A renormalized lower bound for a spin-½ chain with XIZ, XX and ZZ terms

Each site n ∈ ℤ has a spin ½, with Pauli matrices Xₙ, Yₙ, Zₙ, and

H = Σₙ [−XₙZₙ₊₂ − 1.5 XₙXₙ₊₁ + 0.5 ZₙZₙ₊₁].

Bound the ground-state energy per site, e, by consistent marginals that a matrix-product tensor compresses.

Bounds are rounded outwards (lower ones down, upper ones up). Gaps come from the printed numbers.

Take the matrix-product state with A(↑) = [[−6, −2], [2, −1]] and A(↓) = [[7, −1], [1, 2]]. On the entries 11, 12, 22 of a symmetric M, its transfer map M → ΣAMAᵀ is [[85, 10, 5], [−5, 15, 0], [5, 0, 5]], with leading eigenvalue 84.60. Contracting with the left and right fixed points [[0.941, 0.068], [0.068, 0.059]] and [[0.941, −0.068], [−0.068, 0.059]] (shown rounded) gives ⟨XₙZₙ₊₂⟩ = 0.20943, ⟨XₙXₙ₊₁⟩ = 0.93583 and ⟨ZₙZₙ₊₁⟩ = −0.05513, so e ≤ −1.6407. Bond dimension χ = 32 gives e ≤ −1.642183. The best product state found has −1.618034, which puts the correlation energy at about 0.024149. Gaps to −1.642183, in brackets below, are fractions of that.

Minimizing the energy over density matrices of a window whose left and right marginals agree gives e ≥ −1.668 on 3 sites (107%), −1.668 on 4 (107%), −1.6449 on 5 (11%), −1.6449 on 6 (11%) and −1.64253 on 7 (1.4%), the last in 2 s.

Beyond six sites, keep only ω = (1⊗W⊗1)ρ(1⊗W⊗1)ᵀ, of side 4χ², where W sends the inner spins to the product of their matrices: ↑↑ → [[32, 14], [−14, −3]], ↑↓ → [[−44, 2], [13, −4]], ↓↑ → [[−44, −13], [−2, −4]], ↓↓ → [[48, −9], [9, 3]], and so on. If R and L multiply in one more spin's matrix on the right and on the left, the next length's ω′ ⪰ 0 has tr_right ω′ = (1⊗R)ω(1⊗R)ᵀ and tr_left ω′ = (L⊗1)ω(L⊗1)ᵀ. The true state meets all these conditions whatever the tensor, so each entry below is a lower bound on e. A column ends when it stalls, closes the gap or grows costly.

sites | side of ρ | the tensor above | a χ = 3 tensor with energy −1.642109 | a χ = 4 tensor with energy −1.642181
8 | 256 | −1.64277 (2.4%), 0.2 s | −1.64253 (1.4%), 0.6 s | −1.64253 (1.4%), 3 s
12 | 4096 | −1.64275 (2.3%), 0.4 s | −1.642284 (0.42%), 2 s | −1.642199 (0.066%), 12 s
16 | 65536 | −1.64275 (2.3%), 0.8 s | −1.642283 (0.41%), 2 s | −1.642194 (0.046%), 26 s
24 | 2²⁴ | not run | not run | −1.642194 (0.046%), 51 s

Compression leaves a gap of 0.000011 at best in this table, 32 times smaller than the 0.000347 of seven full sites. A random χ = 2 tensor gives −1.6435 (5.5%) on 12 sites. Altogether −1.642194 ≤ e ≤ −1.642183. The lower bound comes from the table's entry for 16 sites and χ = 4, and the upper from the state with χ = 32, by separate certificates that are not printed.

uncertified mean | optimum on 16 sites, χ = 4 | a trial state of large χ
XₙZₙ₊₂ | 0.2102 | 0.2101
XₙXₙ₊₁ | 0.9368 | 0.9368
ZₙZₙ₊₁ | −0.0537 | −0.0537